Certified bond orders and spin correlations of a C₁₂H₁₂ non-Kekulé diradical with one octagon in the Hubbard model

The molecule is C₁₂H₁₂, with the SMILES [CH2]C(=C)C1=CC=CC([CH2])=CC=C1. Its 12 carbons, numbered in that order, have one π orbital each, and the 12 bonds are 1–2–3, 4–5–6–7–8–9, 10–11–12, 2–4, 4–12 and 8–10. The Hamiltonian is H = −t Σ hᵢⱼ + U Σ nᵢ↑nᵢ↓, where hᵢⱼ = Σσ (c†ᵢσ cⱼσ + h.c.) hops along a bond. Here t = 1 and U = 1.5, so energies are in units of t.

Consider the lowest state of this finite lattice model with 12 π electrons and total spin S = Sᶻ = 0, or the equal mixture if there are several. We bound its expectation values of 12 local operators X, such as h₈₉, n₁↑n₁↓ and S₈·S₉. A bond's order is ⟨hᵢⱼ⟩/2.

Bounds are rounded outwards (lower ones down, upper ones up). Ratios and percentages come from the printed numbers.

The Hückel levels are ±2.201, ±1.873, ±1.414, ±1.222, ±0.397 and 0 (twice), so 12 free electrons leave an open shell, with two in the two orbitals at 0. A Lanczos vector of spin 0 over 853,776 determinants shows that the lowest singlet has ⟨H⟩ ≤ −10.5319, against −10.1171 for the best determinant found, a correlation energy of 0.4148. So that singlet's ⟨X⟩ lies between the least and greatest values over all moments that obey its ceiling on ⟨H⟩, make ⟨A†B⟩ a positive semidefinite matrix, and have ⟨A†Z⟩ = 0 for Z = Σnᵢ − 12 and the total Sᶻ and S⁺. They are also invariant under spin rotations, particle–hole conjugation and the four permutations of the atoms that preserve H. A and B run over 1, cᵢσ, nᵢ, nᵢ↑nᵢ↓, cᵢ↑cᵢ↓ and the spins Sᵢ and the families below, together with adjoints, spin-rotated images and i ↔ j.

level | added | moments | ⟨H⟩ ≥ | room under the ceiling | room/correlation energy | seconds for all X
1 | nᵢ↓cᵢ↑ on the 12 atoms | 214 | −11.1092 | 0.5773 | 139% | 1.9
2 | Sᶻᵢcⱼ↑ + S⁻ᵢcⱼ↓ on the 12 bonds; Sᶻᵢcₖ↑ + S⁻ᵢcₖ↓ on the 15 pairs i, k two bonds apart | 711 | −10.6627 | 0.1308 | 32% | 11
3 | nᵢcⱼ↑ on the 12 bonds; c†ᵢσ cⱼσ′ and cᵢσ cⱼσ′ on the 12 bonds; c†ⱼ↓cᵢ↑cᵢ↓ on the 12 bonds | 1675 | −10.6236 | 0.0917 | 22% | 76
4 | stationarity conditions, ⟨[H, A†B]⟩ = 0, true of any eigenstate, for A and B of the form cᵢ↑ or nᵢ↓cᵢ↑ | 1675 | −10.6174 | 0.0855 | 21% | 82

Each end of each interval on ⟨X⟩ has its own verified certificate.

X | level 1 | level 2 | level 3 | level 4 | symmetry-averaged trial state
h₁₂ | [0.68, 1.42] | [1.00, 1.37] | [1.047, 1.354] | [1.152, 1.287] | 1.239
h₂₄ | [−0.17, 1.54] | [0.33, 1.18] | [0.405, 1.108] | [0.614, 0.878] | 0.755
h₄₅ | [0.48, 1.40] | [0.88, 1.31] | [0.930, 1.278] | [1.033, 1.201] | 1.135
h₅₆ | [0.42, 1.71] | [0.80, 1.44] | [0.855, 1.393] | [0.996, 1.264] | 1.125
h₆₇ | [0.56, 1.81] | [1.01, 1.62] | [1.071, 1.581] | [1.200, 1.480] | 1.374
h₈₉ | [0.29, 1.95] | [0.96, 1.77] | [1.038, 1.725] | [1.206, 1.590] | 1.492
h₈₉ − h₂₄ | [−0.74, 1.80] | [0.02, 1.25] | [0.134, 1.151] | [0.416, 0.902] | 0.737
n₁↑n₁↓ | [0.01, 0.29] | [0.066, 0.186] | [0.074, 0.175] | [0.105, 0.151] | 0.121
n₄↑n₄↓ | [0.03, 0.41] | [0.123, 0.279] | [0.135, 0.266] | [0.175, 0.235] | 0.203
S₁·S₃ | [−0.73, 0.73] | [−0.10, 0.19] | [−0.041, 0.182] | [−0.028, 0.156] | 0.142
S₂·S₄ | [−0.64, 0.64] | [−0.24, 0.05] | [−0.202, 0.024] | [−0.159, 0.006] | −0.076
S₈·S₉ | [−0.70, 0.70] | [−0.47, −0.12] | [−0.440, −0.153] | [−0.354, −0.221] | −0.318

Level 2 proves that bond 8–9 has a higher order than 2–4. No level proves that the spins on atoms 1 and 3 are ferromagnetically correlated, as in the trial state. Subtracting level 4's intervals of h₈₉ and h₂₄ would give [0.328, 0.976], 1.33 times as wide as bounding the difference itself. Stationarity narrows the intervals by 17% for S₁·S₃ up to 62% for h₂₄.

A worse trial state raises the ceiling. At level 3 the interval for h₂₄ then grows like this:

ceiling raised by | room | interval | width/√room
0 | 0.0917 | [0.405, 1.108] | 2.3
0.09 | 0.1817 | [0.253, 1.237] | 2.3
0.3 | 0.3917 | [0.003, 1.433] | 2.3
1 | 1.0917 | [−0.525, 1.770] | 2.2

From the first row to the third, the width goes as the room to the power 0.49, near the ½ expected if the least energy at fixed ⟨X⟩ is quadratic in ⟨X⟩.